Handy–Bessis bounds for the potential 1/r⁶ − 1/r + r⁶ (three dimensions, ℓ = 0)

A particle in three dimensions has H = p² + V(r), with V = 1/r⁶ − 1/r + r⁶ and ħ = 2m = 1. Its angular momentum is ℓ = 0. Bound the lowest level of this sector, E₀.

Bounds, including derived ones, are rounded outwards (lower ones down, upper ones up). Widths come from the printed numbers.

The reduced radial function u obeys −u″ + Uu = Eu, with U = V, and vanishes at the origin faster than any power. The lowest state has no node, so μₜ = ∫rᵗu dr are the moments of a positive measure. For a test function h, (H − E)h = R with
  R = −h″ + (r⁶ − r⁻¹ + r⁻⁶ − E)h.
At E = E₀, ∫Ru dr = 0. Taking h = rᵗ for any integer t gives
  μₜ₊₆ − Eμₜ − μₜ₋₁ − t(t − 1)μₜ₋₂ + μₜ₋₆ = 0
With μ₀ = 1, in terms of E, μ₁, μ₋₁, μ₋₂, μ₋₃, μ₄, μ₋₄, μ₅, μ₋₅ and μ₆,
  μ₋₆ = E + μ₋₁ − μ₆
  μ₋₇ = Eμ₋₁ + μ₋₂ + 2μ₋₃ − μ₅
  μ₇ = 1 + Eμ₁ − μ₋₅
  μ₋₈ = Eμ₋₂ + μ₋₃ − μ₄ + 6μ₋₄

Their Hankel matrix must be positive, also when weighted by r. Where that fails, some h has R > 0, which the integral above forbids at E₀. At E = 6,
  h = 10r² − 53r + 102.5 − 90.9r⁻¹ + 42r⁻² − 10r⁻³ + r⁻⁴
  h″ = 20 − 181.8r⁻³ + 252r⁻⁴ − 120r⁻⁵ + 20r⁻⁶
  R = 10r⁸ − 53r⁷ + 102.5r⁶ − 90.9r⁵ + 42r⁴ − 10r³ − 59r² + 308r − 582 + 442.9r⁻¹ − 161.1r⁻² + 199.8r⁻³ − 238r⁻⁴ + 66r⁻⁵ + 82.5r⁻⁶ − 90.9r⁻⁷ + 42r⁻⁸ − 10r⁻⁹ + r⁻¹⁰
R is positive for r > 0, with minimum 0.25 at r ≈ 1.20. As h > 0 too, the local energy E + R/h exceeds E, and E₀ > 6 (Barta).
At E = 12,
  h = 10r³ − 86r² + 292.6r − 502.76 + 474.3r⁻¹ − 259r⁻² + 82r⁻³ − 14r⁻⁴ + r⁻⁵
  h″ = 60r − 172 + 948.6r⁻³ − 1554r⁻⁴ + 984r⁻⁵ − 280r⁻⁶ + 30r⁻⁷
  R = 10r⁹ − 86r⁸ + 292.6r⁷ − 502.76r⁶ + 474.3r⁵ − 259r⁴ − 38r³ + 1008r² − 3484.2r + 5912.52 − 5188.84r⁻¹ + 2633.7r⁻² − 1663.6r⁻³ + 1554r⁻⁴ − 689.4r⁻⁵ − 223.76r⁻⁶ + 444.3r⁻⁷ − 259r⁻⁸ + 82r⁻⁹ − 14r⁻¹⁰ + r⁻¹¹
R is positive for r > 0, with minimum 0.037 at r ≈ 0.806. Here h changes sign at r ≈ 0.463 and 1.83. Kept only where h < 0, so that hR < 0, the test function is a trial state of energy below E, so E₀ < 12.
The table has the best bounds found as more moments are used, each with an exactly checked h. Diagonalization guides the search for E. The interval's width is relative to the first excitation energy in this sector, E₁ − E₀ ≈ 17.3.

moments | matrix size | E₀ | width | seconds
r⁻⁷ to r⁵ | 7 | ≥ −1.3 | — | 0.03
r⁻⁸ to r⁶ | 8 | ≥ 2.4 | — | 0.03
r⁻⁹ to r⁷ | 9 | ≥ 2.7 | — | 0.05
r⁻¹¹ to r⁹ | 11 | [7.8, 11.2] | 0.20 | 0.07
r⁻¹³ to r¹¹ | 13 | [8.66, 9.06] | 0.023 | 0.1
r⁻¹⁵ to r¹³ | 15 | [8.799, 8.848] | 0.0028 | 0.2
r⁻¹⁷ to r¹⁵ | 17 | [8.8293, 8.837] | 4.5×10⁻⁴ | 0.2
r⁻²¹ to r¹⁹ | 21 | [8.831031, 8.83117] | 8.0×10⁻⁶ | 0.5

With moments from r⁻¹³ to r¹¹: without the matrix weighted by r, only E₀ ≥ 5.1 is found.

Let E* be the lowest level for ℓ = 1. With test functions h,
  R = −h″ + (r⁶ − r⁻¹ + 2r⁻² + r⁻⁶ − E)h
  μₜ₊₆ − Eμₜ − μₜ₋₁ − (t + 1)(t − 2)μₜ₋₂ + μₜ₋₆ = 0
  μ₋₆ = E + μ₋₁ − 2μ₋₂ − μ₆
  μ₋₇ = Eμ₋₁ + μ₋₂ − μ₅
  μ₇ = 1 + Eμ₁ − 2μ₋₁ − μ₋₅
At E = 8,
  h = 7r² − 40r + 83.47 − 80.3r⁻¹ + 40r⁻² − 10r⁻³ + r⁻⁴
  h″ = 14 − 160.6r⁻³ + 240r⁻⁴ − 120r⁻⁵ + 20r⁻⁶
  R = 7r⁸ − 40r⁷ + 83.47r⁶ − 80.3r⁵ + 40r⁴ − 10r³ − 55r² + 313r − 627.76 + 478.93r⁻¹ − 72.76r⁻² + 40r⁻³ − 151r⁻⁴ + 59r⁻⁵ + 65.47r⁻⁶ − 80.3r⁻⁷ + 40r⁻⁸ − 10r⁻⁹ + r⁻¹⁰
R is positive for r > 0, with minimum 0.11 at r ≈ 1.16. Also h > 0, so E* > 8.
Moments from r⁻²¹ to r¹⁹ put E* in [10.715206, 10.71538], and E* − E₀ in [1.884036, 1.884349].